A moment bootstrap for the extended Hubbard model on a two-dimensional net with four-rings and two sites per cell at n = 7/8

Spin-½ electrons move on an infinite two-dimensional lattice with sites A and B in each cell. Each cell's bonds, with the far end's cell offset in brackets, are of two types:
  α: A–B, A–B(0,1)
  β: B–B(1,0), B–B(1,1)
Coordination numbers are 2 for A, and 6 for B.

  H = Σ_bonds [−t T_ij + V n_i n_j] + Σ_sites U d_i,

with T_ij = Σ_σ (c†_iσ c_jσ + h.c.), n_i = n_i↑ + n_i↓ and d_i = n_i↑ n_i↓. Here t = 1, V = 1.5 and U = 1. There are n = 7/8 electrons per site, or 7/4 per cell, and e is the ground-state energy per site. Which families of operators raise the lower bound on e most?

Bounds on e are rounded outwards (lower ones down, upper ones up). Gaps and percentages come from the rounded bounds.

For any operators O_a, the matrix ⟨O_a† O_b⟩ is positive semidefinite. The expectation values (moments) of a ground state averaged over the symmetries of H obey this. So the least energy of all symmetric moments that do, and that have the given density, is a lower bound, which a sum of squares certifies. Sites are named by position, so B10 is site B of cell (1,0). The equations of motion
  [c↑(A00), H] = n↓(A00) c↑(A00) − [c↑(B00) + c↑(B01)] + 1.5 [n(B00) + n(B01)] c↑(A00),
  [c↑(B11), H] = −[c↑(B00) + c↑(B01) + c↑(A10) + c↑(A11) + c↑(B21) + c↑(B22)] + n↓(B11) c↑(B11) + 1.5 [n(B00) + n(B01) + n(A10) + n(A11) + n(B21) + n(B22)] c↑(B11)
suggest which O to try.

Positive density matrices on single bonds, kept throughout, give e ≥ −2.4035. At that optimum the amplitudes g = ⟨c†_i↑ c_j↑⟩ around site B have Σg² = 2 × 0.412² + 4 × 0.481² ≈ 1.265, above Pauli's limit ⟨n↑⟩(1 − ⟨n↑⟩) = 0.500 × 0.500 ≈ 0.250. Operators are taken from windows: those of radius 0 to 2, counted in bonds, around the site B00 hold 1, 7 and 21 sites. Taking as O every c_i and c†_i in the largest window gives −1.1586. That optimum has Σg² = 2 × 0.2628² + 4 × 0.1375² ≈ 0.214. The site is empty, spin up, spin down or doubly occupied with probabilities 0.4972, 0.07775, 0.07775 and 0.3473, for which Cauchy–Schwarz allows 0.07775(√0.4972 + √0.3473)² ≈ 0.130, so no state has these moments. Adding b_iσ = (2n_i,−σ − 1)c_iσ gives −0.9137. With windows of radius 0, 1 and 2 this bound is −2.4035, −1.0676 and −0.9137.

Upper bounds come from trial states. Uncorrelated sites, filled at random so as to minimize just the on-site terms, have energy 147/64. A Hartree–Fock state in a doubled cell (densities that differ by up to 0.84 on equivalent sites) gives e ≤ −0.2111. Separate strips holding 5/6 of the bonds, in matrix-product states of bond dimension 120, give e ≤ −0.1753. A gap is the distance from a lower bound to −0.2111, relative to the energy 147/64 + 0.2111 ≈ 2.5080 gained over the uncorrelated sites.

Each round now tries every remaining family and keeps the best. One-site operators fill the window of radius 2, and the others that of radius 1, which has 6 bonds. Here a pair i, j is a bond; a triple i, j, k is any three connected sites; l is two bonds from i; ñ_i = n_i − 1; S is the spin. Adjoints and all spin components are included. The 4-site ρ is the density matrix of the sites A00 B00 B01 B11. A ground state also has ⟨[H, O]⟩ = 0, which is tried for number-conserving O of low degree whose equation needs no new moments. Each entry is the rise of the rounded lower bound, in percent of the distance 0.7026 from −0.9137 to the upper bound, and 0 stands for anything under 0.05.
family | new moments at first | round 1 | round 2 | round 3 | round 4 | round 5 | round 6
{n_i, n_i², S_i, c†_i c_j} | 210 | 13.9 | 4.9 | 2.3 | 0.6 | 0.6 | kept
{c_i c_i, c_i c_j} | 64 | 1.0 | 0.4 | 0 | 0 | 0 | 0
ñ_i c_j | 124 | 40.7 | kept | kept | kept | kept | kept
S_i c_j | 124 | 2.7 | 11.0 | 8.2 | kept | kept | kept
c†_i c_j c_j | 122 | 1.5 | 2.8 | 1.2 | 1.5 | kept | kept
S_i S_j | 12 | 0 | 0 | 0 | 0 | 0 | 0
ñ_i ñ_j | 12 | 0 | 0 | 0 | 0 | 0 | 0.7
{c†_i b_j, b†_i b_j} | 74 | 0 | 0 | 0 | 0 | 0 | 0.6
S_i b_j | 124 | 2.7 | 1.7 | 1.7 | 0.9 | 0.4 | 0.4
c_i c_j c_k | 255 | 0 | 0 | 0 | 0 | 0 | 0
c_i c_l | 77 | 0 | 0 | 0 | 0 | 0 | 0
S_i S_l | 45 | 0 | 0 | 0 | 0 | 0 | 0
4-site ρ | 491 | 31.4 | 14.9 | kept | kept | kept | kept
⟨[H, O]⟩ = 0 | 0 | no equations | 0.4 | 1.1 | 0.1 | 0.2 | 0.1
Once ñ_i c_j is in, the gain from S_i c_j grows from 2.7% to 11.0%.

In the ladder each row adds to those above it. The last columns are some uncertified means at one optimum. Sums and limits use their unrounded values.
added | moments | largest matrix | seconds for this solve alone | lower bound | gap | d_i on A | T_ij on α | n_i n_j on α | T_ij on β | n_i n_j on β | Σg² | its Cauchy–Schwarz limit
bonds only | 22 | 4 | <0.1 | −2.4035 | 87% | 0.183 | 1.648 | 0.249 | 1.924 | 0.363 | 1.265 | 0.231
c_i | 49 | 21 | <0.1 | −1.1586 | 38% | 0.344 | 1.051 | 0.059 | 0.550 | 0.006 | 0.214 | 0.130
b_i | 112 | 42 | 0.1 | −0.9137 | 28% | 0.408 | 0.982 | 0.142 | 0.472 | 0.015 | 0.176 | 0.203
ñ_i c_j | 236 | 54 | 0.2 | −0.6276 | 17% | 0.431 | 0.865 | 0.162 | 0.335 | 0.016 | 0.122 | 0.176
4-site ρ | 703 | 54 | 2 | −0.5231 | 12% | 0.451 | 0.856 | 0.204 | 0.320 | 0.031 | 0.117 | 0.170
S_i c_j | 804 | 66 | 2 | −0.4653 | 10% | 0.464 | 0.864 | 0.221 | 0.307 | 0.050 | 0.117 | 0.175
c†_i c_j c_j | 905 | 78 | 2 | −0.4549 | 9.7% | 0.457 | 0.865 | 0.229 | 0.305 | 0.050 | 0.117 | 0.173
{n_i, n_i², S_i, c†_i c_j} | 1058 | 78 | 2 | −0.4506 | 9.5% | 0.464 | 0.849 | 0.217 | 0.304 | 0.050 | 0.113 | 0.170
ñ_i ñ_j | 1099 | 78 | 3 | −0.4459 | 9.4% | 0.467 | 0.842 | 0.213 | 0.304 | 0.051 | 0.112 | 0.169
all the others at once | 2016 | 118 | 10 | −0.4389 | 9.1% | 0.469 | 0.853 | 0.215 | 0.301 | 0.059 | 0.114 | 0.169
A spin with six neighbours has Σ_j S_i·S_j ≥ −2. In the row 'bonds only', site B holds a spin with probability 0.363, which allows −0.726, yet the sum is −1.463. The later rows respect this to 0.01 at that site.

From the bound −0.4459 after round 6, leaving out c_i costs 0.1581; ñ_i c_j costs 0.1552; S_i c_j costs 0.0487; 4-site ρ costs 0.0443; b_i costs 0.0241; {n_i, n_i², S_i, c†_i c_j} costs 0.0090; c†_i c_j c_j costs 0.0075; ñ_i ñ_j costs 0.0047.

The gap 0.2278 of the best bound splits among the terms of H by the difference of their uncertified means:
term | coefficient per site | mean in the bound | in the best trial state | part of the gap
d_i on A | 0.5 | 0.469 | 0.570 | 0.051
d_i on B | 0.5 | 0.141 | 0.029 | −0.056
T_ij on α bonds | −1 | 0.853 | 0.827 | 0.026
n_i n_j on α bonds | 1.5 | 0.215 | 0.276 | 0.092
T_ij on β bonds | −1 | 0.301 | 0.188 | 0.113
n_i n_j on β bonds | 1.5 | 0.059 | 0.060 | 0.002

Result: −0.4389 ≤ e ≤ −0.2111, a gap of 9.1%.